Weighted cluster bounds for the Kondo lattice model on the honeycomb lattice at n = 2/3

Spin-½ electrons move on an infinite two-dimensional lattice with sites A and B in each cell. Each site i also has a localized spin ½, labelled i′. Each cell's bonds, with the far end's cell offset in brackets, are A–B, B–A(1,0), B–A(0,1). Each site has three bonds.

  H = −Σ_bonds t T_ij + Σ_sites J_K S_i·S_i′,

with T_ij = Σ_σ (c†_iσ c_jσ + h.c.), n_i = n_i↑ + n_i↓ and S_i the spin at i. Here t = 1 and J_K = 1.5. There are n = 2/3 electrons per site, or 4/3 per cell, and e is the ground-state energy per site. How well do clusters of 2 to 6 sites, and stars, bound e from below?

Bounds are rounded outwards (lower ones down, upper ones up), and levels are rounded down unless marked “about”. Unless stated otherwise, gaps and percentages come from the printed numbers.

Single bonds. Sharing each site's terms equally among its bonds writes H as a sum of two-site operators h.
  3 per cell: h = −T_12 + 0.5(S_1·S_1′ + S_2·S_2′). With N = 0 to 4 electrons the lowest levels are 0, −0.125 − 0.25√21 ≥ −1.2707, −2.0610, −0.125 − 0.25√21 ≥ −1.2707 and 0.
A bond holds N = 4/3 on average, and the cheapest mixture has N = 1 and 2, with weights 2/3 and 1/3, so e ≥ 3/2 × [2/3 × (−1.2707) + 1/3 × (−2.061)] = −2.3012.

Stars. Give each site its own terms, with μ = −0.8, and half of each of its bonds. Its neighbours then enter through a single orbital 2, with hopping ½√(Σt²).
  Σt² = 3 × 1², so h = −√0.75 T_12 + 1.5 S_1·S_1′ + 0.8 n_1, with lowest levels 0, −1.0437, −1.2504, −0.6573 and 1.6 for N = 0 to 4.
So e ≥ [2 × (−1.2504) − 0.8 × 4/3]/2 ≥ −1.7838.

Upper bounds come from trial states. Uncorrelated sites, filled at random so as to minimize just the on-site terms, have energy −0.75. A Fermi sea among frozen local spins (hardly any net spin) gives e ≤ −1.3544. Separate strips holding 5/6 of the bonds, in matrix-product states of bond dimension 120, give e ≤ −1.4221. A gap is the distance from a lower bound to −1.4221, relative to the energy −0.75 + 1.4221 = 0.6721 gained over the uncorrelated sites.

Anderson's clusters. Averaging a ground state over the lattice's symmetries keeps its energy and gives equivalent terms equal means. All sites are equivalent. So if a cluster operator h has the same total coefficient, for each type of term, as one cell of H − μ Σ n_i, then 2e − (4/3)μ = ⟨h⟩, which is at least the lowest level λ of h over all sectors of particle number and Sᶻ. Each bound has its own best μ, and a cluster's means refer to a mixture of the lowest states of h with the right density. The table gives the lower bound on e when each total is shared equally, and when the shares are optimized. Sites are named by position, so B10 is site B of cell (1,0).
row | sites | shape | bonds | largest sector | equal weights | optimized | gap | seconds
(a) | A00 B00 A01 | path | 2 | 56 | −2.2014 | −2.0780 | 98% | <0.1
(b) | A00 B00 A01 A10 | star | 3 | 346 | −1.9837 | −1.7804 | 53% | 0.2
(c) | A01 B01 A10 B10 A11 | path | 4 | 2252 | −1.9656 | −1.8733 | 67% | 1
(d) | A00 B00 A01 B01 A10 | tree | 4 | 2252 | −1.9433 | −1.7632 | 51% | 2
(e) | B00 A01 B01 A10 B10 A11 | 6-ring | 6 | 15184 | −1.7761 | −1.7761 | 53% | 18
(f) | A01 B01 A02 B10 A11 B11 | tree | 5 | 15184 | −1.9280 | −1.7023 | 42% | 46
Optimized, (d) with 5 sites beats every equal-weight row. At equal size, optimized (f) beats (e) despite having fewer bonds.

Number the sites as listed, from 1. Row (a) has bonds 12 23. Its optimized weights, at μ = −1.19, round to
  h = −3(T_12 + T_23)/2 + 1.02(S_1·S_1′ + S_3·S_3′)/2 + 1.98 S_2·S_2′ + 0.56(n_1 + n_3)/2 + 1.82 n_2.
With 0, 1, 2, … electrons the lowest levels are about 0.00, −1.84, −2.569, −2.567, −1.99, 0.36, 4.76. The proved minimum gives e ≥ [−2.5693 − 1.19 × 4/3]/2 ≥ −2.0780.

Row (b) has bonds 12 23 24. Its optimized weights, at μ = −0.9, round to
  h = −3(T_12 + T_23 + T_24)/3 + 0.27(S_1·S_1′ + S_3·S_3′ + S_4·S_4′)/3 + 2.73 S_2·S_2′ + 0.18(n_1 + n_3 + n_4)/3 + 1.62 n_2.
The levels are about 0.00, −1.93, −2.361, −2.360, −2.346, −2.24, −2.12, −0.76, 3.60. The proved minimum gives e ≥ [−2.3612 − 0.9 × 4/3]/2 = −1.7806. A separate certificate, not shown, has less rounded coefficients, and its own minimum over all particle numbers gives −1.7804.

Row (d) has bonds 12 23 25 34. In its certificate, at μ = −1.12, h is the sum over rows of the coefficient times the average of the operators.
operators | equal share | mean at equal shares (uncertified) | optimized coefficient, rounded
T_ij, total −3:
  T_12, T_25 | 1/2 | 1.13 | −1.6
  T_23 | 1/4 | 0.93 | −1.13
  T_34 | 1/4 | 1.17 | −0.27
S_i·S_i′, total 3:
  S_1·S_1′, S_5·S_5′ | 2/5 | −0.22 | 0.27
  S_2·S_2′ | 1/5 | −0.07 | 2.2
  S_3·S_3′ | 1/5 | −0.18 | 0.45
  S_4·S_4′ | 1/5 | −0.34 | 0.08
n_i, total 2.24:
  n_1, n_5 | 2/5 | 0.51 | 0.17
  n_2 | 1/5 | 0.89 | 1.53
  n_3 | 1/5 | 0.73 | 0.47
  n_4 | 1/5 | 0.68 | 0.07
The levels are about 0.00, −1.56, −1.93, −2.033, −2.034, −2.020, −1.85, −1.57, −1.03, 0.59, 4.48. The proved minimum gives e ≥ [−2.0338 − 1.12 × 4/3]/2 ≥ −1.7636. A separate certificate with less rounded coefficients gives −1.7632. Equal weights let ⟨n_2⟩ exceed ⟨n_1⟩ by 0.38, and the optimum brings both to about 0.67.

Reweighting (d) gains 0.1801, or 35% of its gap at equal weights. By the unrounded bounds of separate runs, reweighting only n_i gives 20% of that gain, only S_i·S_i′ gives 18% and only T_ij gives 4%. Reweighting all but n_i gives 34%, all but S_i·S_i′ gives 27% and all but T_ij gives 66%.

The gap 0.3411 of (d) splits among the terms of H by the difference of their uncertified means:
term | coefficient per site | mean in the bound | in the best trial state | part of the gap
T_ij | −1.5 | 0.9683 | 0.6337 | 0.502
S_i·S_i′ | 1.5 | −0.2072 | −0.3144 | −0.161

Result: −1.7023 ≤ e ≤ −1.4221, a gap of 42%. The lower bound comes from row (f), by a separate certificate that is not shown. The best mean-field energy found, −1.3544, is too high by 0.0677 to 0.3479.